Ising ladder of six spins with a mode that stretches one bond and shortens another

With Pauli matrices X, Y, Z, and no cut-off on the quanta, whose energy is the unit,
H = h + a†a + gV(a + a†), g = 0.6,
h = X₁ + X₂ + X₃ + X₄ + X₅ + X₆ − 0.25(Z₁Z₂ + Z₁Z₄ + Z₂Z₃ + Z₂Z₅ + Z₃Z₆ + Z₄Z₅ + Z₅Z₆),
V = −Z₄Z₅ + Z₅Z₆.
Enclose the lowest energy E.

Bounds are rounded outwards (lower ones down, upper ones up). Gaps come from the printed numbers.

h has the lowest level −6.1127. With |A|² = A†A, dropping |a + gV|² leaves h − 0.36V² ≥ −6.944, where
V² = 2 − 2Z₄Z₆.
The bound ignores the commutators
C = [h, V] = 2i(Y₄Z₅ + Z₄Y₅ − Y₅Z₆ − Z₅Y₆),
D = [V, C] = −4(X₄ + X₆) − 8X₅ + 8Z₄X₅Z₆,
C†C = 16 + 8(X₄X₅ − Y₄Y₆ − Z₄Z₆ + X₅X₆).

Eigenstates have ⟨[H, Va]⟩ = ⟨(C − V)a − gV²⟩ = 0. Adding cg times this and its adjoint turns the square into |a + g(1 − c)V − gcC|², and leaves h − g²[(1 + c²)V² − c(1 − c)D + c²C†C]. Its lowest level, a lower bound on E for any c, is at least −6.669 at c = 0.05, −6.491 at 0.1, −6.410 at 0.15, −6.423 at 0.2 and −6.531 at 0.25 (near the best of eleven values tried, 30 ms in all). For c = 0.15 the operator is
h − 0.3681V² + 0.0459D − 0.0081C†C = −0.8658 + X₁ + X₂ + X₃ + 0.8164(X₄ + X₆) + 0.6328X₅ − 0.25(Z₁Z₂ + Z₁Z₄ + Z₂Z₃ + Z₂Z₅ + Z₃Z₆ + Z₄Z₅ + Z₅Z₆) − 0.0648(X₄X₅ − Y₄Y₆ + X₅X₆) + 0.801Z₄Z₆ + 0.3672Z₄X₅Z₆.

The adiabatic bound works with the coordinate q = (a + a†)/2 instead. The zero-point energy of an oscillator of frequency κ gives a†a ≥ (1 − κ²)q² − (1 − κ)/2, and what is left can be minimized at each q. The lowest level of h + 1.2qV is concave in q, so it lies above its chords, and its slope is at most 2.4 in size. At q = 0, ±0.2, …, ±1.4 it is at least −6.113, −6.141, −6.226, −6.367, −6.564, −6.81, −7.102, −7.431. With κ = 0.55 the worst piece is −4.071 − 2.4q + 0.6975q² − 0.225, at q ≈ 1.720, so E ≥ −6.361. A finer and wider grid gives −6.343 at κ = 0.55, and a coherent state at q = 0 gives E ≤ −6.112.

Ritz gives −6.254 with 1 quantum, −6.284 with 2, −6.29497 with 4 and −6.2954640 with 8. From below, E ≥ x if every 64×64 pivot Fₙ = h + n − x − (n + 1)g²VFₙ₊₁⁻¹V is positive, where a completed square shows Fₙ ≥ n/2 for large n. With that and Ritz at 19 quanta, E is in [−6.2954643, −6.2954642] (0.1 s). Relative to the shift from h's level (≈ 0.183) the gaps are 354% (square), 63% (commutator) and 26% (adiabatic).

uncertified means | h | V² | D | C†C
lowest level at c = 0 | −5.99 | 2.65 | 17.97 | 30.80
at c = 0.15 | −6.07 | 2.37 | 17.08 | 31.22
Ritz state, with ⟨a†a⟩ ≈ 0.10 | −5.91 | 2.25 | 14.87 | 31.37

As g varies, with the lower bounds on the left:
g | square | commutator (c) | adiabatic (κ) | E | coherent state
0.15 | −6.158 | −6.129 (0.15) | −6.128 (0.97) | [−6.122, −6.121] | −6.112
0.3 | −6.297 | −6.179 (0.15) | −6.163 (0.9) | [−6.150, −6.149] | −6.112
0.45 | −6.549 | −6.269 (0.15) | −6.238 (0.75) | [−6.203, −6.202] | −6.112
0.6 | −6.944 | −6.410 (0.15) | −6.343 (0.55) | [−6.296, −6.295] | −6.112
0.9 | −8.286 | −7.166 (0.1) | −7.329 (0.1) | [−6.955, −6.954] | −6.851
1.2 | −10.480 | −9.317 (0.05) | −9.618 (0.05) | [−9.144, −9.143] | −9.127